Temple's inequality by Wick ordering in three dimensions

(a) A particle in three dimensions has H = −∇² + V with V = 2x⁴ + x²z²/10 + 2y⁴ + y²z²/5 + x² + 4y² + z² (ħ²/2m = 1). E₀ is its lowest energy. Enclose E₀ from the mean and variance of H in a Gaussian.
(b) As in (a), with V = 2x⁴ + x²z²/10 + 2y⁴ + y²z² + x² + 4y² + z².
(c) As in (a), with V = 2x⁴ + x²z²/10 + 2y⁴ + 2y²z² + x² + 4y² + z².

Bounds are rounded outwards (lower ones down, upper ones up), and energy variances are rounded up. Gaps and percentages come from the rounded numbers as printed.

(a) The ground state is unchanged by every reversal of coordinates that keeps V; let E₁ be the next such level. With V₀ = 9x²/4 + 4y² + z²,
  V − V₀ = 2(x² − 5/16)² + 2y⁴ + x²z²/10 + y²z²/5 − 25/128
V₀'s first such excited state is the one that grows as z² times its Gaussian, at 3/2 + 2 + 1 + 2 + 2 = 17/2, so E₁ ≥ 17/2 − 25/128 > 83/10 = ρ. If E₁ ≥ ρ, then (H − E₀)(H − ρ) ≥ 0, so a state of mean energy η < ρ and variance σ² gives Temple's bounds η − σ²/(ρ − η) ≤ E₀ ≤ η.

If a Gaussian φ² gives x the variance α, the Wick powers :x²: = x² − α, :x³: = x³ − 3αx and :x⁴: = x⁴ − 6αx² + 3α² are orthogonal, with ⟨(:xⁿ:)²⟩ = n!αⁿ. Mixed powers are their products. In them, the constant term of Hφ/φ is η and the rest gives σ².

Take φ = e^(−x² − 3y²/2 − z²/2), with variances (1/4, 1/6, 1/2). Then
  Hφ/φ = 2x⁴ + x²z²/10 + 2y⁴ + y²z²/5 − 3x² − 5y² + 6
    = 2:x⁴: + (1/10):x²z²: + 2:y⁴: + (1/5):y²z²: + (1/20):x²: − (29/10):y²: + (7/120):z²: + 399/80
  σ² = 2²(3/32) + (1/10)²(1/16) + 2²(1/54) + (1/5)²(1/36) + (1/20)²(1/8) + (29/10)²(1/18) + (7/120)²(1/2) ≤ 0.921
with 51% of that from :y²:. So η = 399/80 and E₀ ≥ 399/80 − 0.921/(83/10 − 399/80) > 4.709.

Take φ = e^(−x² − 5y²/4 − z²/2), with variances (1/4, 1/5, 1/2). Then
  Hφ/φ = 2x⁴ + x²z²/10 + 2y⁴ + y²z²/5 − 3x² − 9y²/4 + 11/2
    = 2:x⁴: + (1/10):x²z²: + 2:y⁴: + (1/5):y²z²: + (1/20):x²: + (1/4):y²: + (13/200):z²: + 1979/400
  σ² = 2²(3/32) + (1/10)²(1/16) + 2²(24/625) + (1/5)²(1/25) + (1/20)²(1/8) + (1/4)²(2/25) + (13/200)²(1/2) ≤ 0.539
with 70% of that from :x⁴:. So η = 1979/400 and E₀ ≥ 1979/400 − 0.539/(83/10 − 1979/400) > 4.786.

So 4.786 ≤ E₀ ≤ 4.948, a gap of 3.3% of the zero-point energy. Numerically (uncertified) E₀ ≈ 4.9234. On the same scale the lower bounds 4.709 and 4.786 miss it by 4.4% and 2.8%, and the upper bounds 4.988 and 4.948 by 1.3% and 0.50%.

(b) With V₀ = 9x²/4 + 4y² + z²,
  V − V₀ = 2(x² − 5/16)² + 2y⁴ + x²z²/10 + y²z² − 25/128
V₀'s first such excited state is the one that grows as z² times its Gaussian, at 3/2 + 2 + 1 + 2 + 2 = 17/2, so E₁ ≥ 17/2 − 25/128 > 83/10 = ρ.

Take φ = e^(−x² − 3y²/2 − z²/2), with variances (1/4, 1/6, 1/2). Then
  Hφ/φ = 2x⁴ + x²z²/10 + 2y⁴ + y²z² − 3x² − 5y² + 6
    = 2:x⁴: + (1/10):x²z²: + 2:y⁴: + :y²z²: + (1/20):x²: − (5/2):y²: + (23/120):z²: + 1213/240
  σ² = 2²(3/32) + (1/10)²(1/16) + 2²(1/54) + (1/36) + (1/20)²(1/8) + (5/2)²(1/18) + (23/120)²(1/2) ≤ 0.844
with 44% of that from :x⁴:. So η = 1213/240 and E₀ ≥ 1213/240 − 0.844/(83/10 − 1213/240) > 4.794.

Take φ = e^(−x² − 4y²/3 − z²/2), with variances (1/4, 3/16, 1/2). Then
  Hφ/φ = 2x⁴ + x²z²/10 + 2y⁴ + y²z² − 3x² − 28y²/9 + 17/3
    = 2:x⁴: + (1/10):x²z²: + 2:y⁴: + :y²z²: + (1/20):x²: − (13/36):y²: + (17/80):z²: + 9649/1920
  σ² = 2²(3/32) + (1/10)²(1/16) + 2²(243/8192) + (9/256) + (1/20)²(1/8) + (13/36)²(9/128) + (17/80)²(1/2) ≤ 0.562
with 67% of that from :x⁴:. So η = 9649/1920 and E₀ ≥ 9649/1920 − 0.562/(83/10 − 9649/1920) > 4.853.

So 4.853 ≤ E₀ ≤ 5.026, a gap of 3.5% of the zero-point energy. Numerically (uncertified) E₀ ≈ 4.9952. On the same scale the lower bounds 4.794 and 4.853 miss it by 4.0% and 2.8%, and the upper bounds 5.055 and 5.026 by 1.2% and 0.62%.

(c) With V₀ = 9x²/4 + 4y² + z²,
  V − V₀ = 2(x² − 5/16)² + 2y⁴ + x²z²/10 + 2y²z² − 25/128
V₀'s first such excited state is the one that grows as z² times its Gaussian, at 3/2 + 2 + 1 + 2 + 2 = 17/2, so E₁ ≥ 17/2 − 25/128 > 83/10 = ρ.

Take φ = e^(−x² − 3y²/2 − z²/2), with variances (1/4, 1/6, 1/2). Then
  Hφ/φ = 2x⁴ + x²z²/10 + 2y⁴ + 2y²z² − 3x² − 5y² + 6
    = 2:x⁴: + (1/10):x²z²: + 2:y⁴: + 2:y²z²: + (1/20):x²: − 2:y²: + (43/120):z²: + 411/80
  σ² = 2²(3/32) + (1/10)²(1/16) + 2²(1/54) + 2²(1/36) + (1/20)²(1/8) + 2²(1/18) + (43/120)²(1/2) ≤ 0.848
with 44% of that from :x⁴:. So η = 411/80 and E₀ ≥ 411/80 − 0.848/(83/10 − 411/80) > 4.869.

Take φ = e^(−x² − 4y²/3 − 2z²/3), with variances (1/4, 3/16, 3/8). Then
  Hφ/φ = 2x⁴ + x²z²/10 + 2y⁴ + 2y²z² − 3x² − 28y²/9 − 7z²/9 + 6
    = 2:x⁴: + (1/10):x²z²: + 2:y⁴: + 2:y²z²: + (3/80):x²: − (1/9):y²: − (17/45):z²: + 3271/640
  σ² = 2²(3/32) + (1/10)²(9/256) + 2²(243/8192) + 2²(81/4096) + (3/80)²(1/8) + (1/9)²(9/128) + (17/45)²(9/32) ≤ 0.615
with 61% of that from :x⁴:. So η = 3271/640 and E₀ ≥ 3271/640 − 0.615/(83/10 − 3271/640) > 4.918.

So 4.918 ≤ E₀ ≤ 5.111, a gap of 3.8% of the zero-point energy. Numerically (uncertified) E₀ ≈ 5.0751. On the same scale the lower bounds 4.869 and 4.918 miss it by 4.1% and 3.1%, and the upper bounds 5.138 and 5.111 by 1.2% and 0.71%.